Local energies of the spin-½ XXZ bond-alternating chain with a staggered field along z

Each cell n ∈ ℤ has spins aₙ and bₙ of length ½ (ħ = 1), and

H = Σₙ [aˣₙbˣₙ + aʸₙbʸₙ + 0.5 (aᶻₙbᶻₙ + aᶻₙ) + 0.25 (bˣₙaˣₙ₊₁ + bʸₙaʸₙ₊₁) + 0.125 bᶻₙaᶻₙ₊₁ − 0.5 bᶻₙ].

Bound the ground-state energy per cell, e, by Barta's inequality with Jastrow functions.

Bounds are rounded outwards (lower ones down, upper ones and ⟨H⟩ up). Gaps come from the printed bounds.

Turning every aₙ by π about z leaves no positive off-diagonal element. The ground state is then nonnegative, so for any ψ > 0, e is an average of the local energy Hψ/ψ per cell over configurations, and at least its minimum. A pattern lists the sites in the order a₁, b₁, a₂, … and repeats.

For ψ = 1 the local energy is 0.15625 on ↑↑, −0.28125 on ↑↓, −1.28125 on ↓↑, −0.0625 on ↑↑↑↓, −77/96 on ↑↑↓↑↓↑ and −79/96 on ↑↓↓↑↓↑, and a search of all patterns finds nothing lower than −1.28125.

For ψ = Πₙ u^(bᶻₙ), lowering aᶻₙ and raising bᶻₙ multiplies ψ by u; lowering bᶻₙ and raising aᶻₙ₊₁, by u⁻¹.

pattern | local energy | at u = 2
↑↑ | 0.15625 | 0.1563
↑↓ | 0.34375 − 0.625u | −0.9063
↓↑ | −0.65625 − 0.625u⁻¹ | −0.96875
↑↑↑↓ | 0.25 − 0.3125u | −0.3750
↑↓↓↑↓↑ | −0.28125 − 0.375u⁻¹ − (1/6)u | −0.8021

Each piece of the local energy depends on at most two consecutive spins, so a configuration is a path through overlapping words, and the lowest is a cycle. The table shows a few, including the lowest from a search of them all, the pattern ↓↑, so e ≥ −0.96875.

For ψ = Πₙ u^(bᶻₙ) v^(2 aᶻₙbᶻₙ) w^(2 bᶻₙaᶻₙ₊₁), lowering aᶻₙ and raising bᶻₙ multiplies ψ by u w^(−2bᶻₙ₋₁ + 2aᶻₙ₊₁); lowering bᶻₙ and raising aᶻₙ₊₁, by u⁻¹ v^(−2aᶻₙ + 2bᶻₙ₊₁).

pattern | local energy | at u = 17/7, v = 10/23, w = 24/25
↑↑ | 0.15625 | 0.1563
↑↓ | 0.34375 − 0.5uw² − 0.125uv² | −0.8327
↓↑ | −0.65625 − 0.5u⁻¹w² − 0.125u⁻¹v² | −0.8557
↑↑↑↓ | 0.25 − 0.3125u | −0.5089
↑↑↓↓ | 0.09375 − 0.0625(u⁻¹v⁻² + uv⁻²) | −0.8453
↑↓↓↑ | −0.09375 − 0.25(u⁻¹w⁻² + uw⁻²) | −0.86424
↑↓↓↑↓↑ | −0.28125 − (1/3)u⁻¹ − (1/24)u⁻¹v² − (1/6)uw⁻² | −0.8609

With words of four spins, the search finds no cycle below the pattern ↑↓↓↑, so e ≥ −0.8643.

A matrix-product state of bond dimension 16 gives e ≤ −0.854902. Each row below optimizes one factor for every product of z components of its type, but for the conserved total, whose factor affects only ⟨H⟩ and is tuned for that. Distances count places in the order above. The factors printed above were simplified, so a row of the same type can do better. A gap is the distance to −0.854902 as a fraction of |e| ≈ 0.854902.

products | factors | e ≥ | gap | some lowest patterns | ⟨H⟩ in ψ | time without ⟨H⟩
one site | 1 | −0.957 | 12% | ↑↓, ↓↑ | −0.468 | 0.01 s
pairs, distance ≤ 1 | 3 | −0.8570 | 0.25% | ↑↓, ↓↑, ↑↑↓↓ | −0.758 | 0.01 s
pairs, distance ≤ 2 | 5 | −0.8570 | 0.25% | ↑↓, ↓↑, ↑↑↓↓ | −0.749 | 0.01 s
pairs, distance ≤ 3 | 7 | −0.8561 | 0.14% | ↑↓, ↓↑, ↑↑↓↓ | −0.774 | 0.02 s
pairs, distance ≤ 4 | 9 | −0.8561 | 0.14% | ↑↓, ↓↑, ↑↑↓↓ | −0.774 | 0.03 s
pairs, distance ≤ 5 | 11 | −0.8560 | 0.13% | ↑↓, ↓↑, ↑↑↓↑↓↓ | −0.790 | 0.1 s
pairs, distance ≤ 6 | 13 | −0.8560 | 0.13% | ↑↓, ↓↑, ↑↑↓↑↓↓ | not computed | 0.3 s
degree ≤ 4, distance ≤ 2 | 7 | −0.8570 | 0.25% | ↑↓, ↓↑, ↑↑↓↓ | −0.760 | 0.01 s
degree ≤ 4, distance ≤ 3 | 15 | −0.854999 | 0.011% | ↑↓, ↓↑, ↑↑↓↓ | −0.831 | 0.05 s

So local energies and that state give −0.854999 ≤ e ≤ −0.854902. The lower bound comes from the optimized factors of the row “degree ≤ 4, distance ≤ 3”, by a separate certificate that is not printed. For comparison, locally translation-invariant density matrices on eight spins give e ≥ −0.854908 (0.2 s). Altogether, with those density matrices, −0.854908 ≤ e ≤ −0.854902.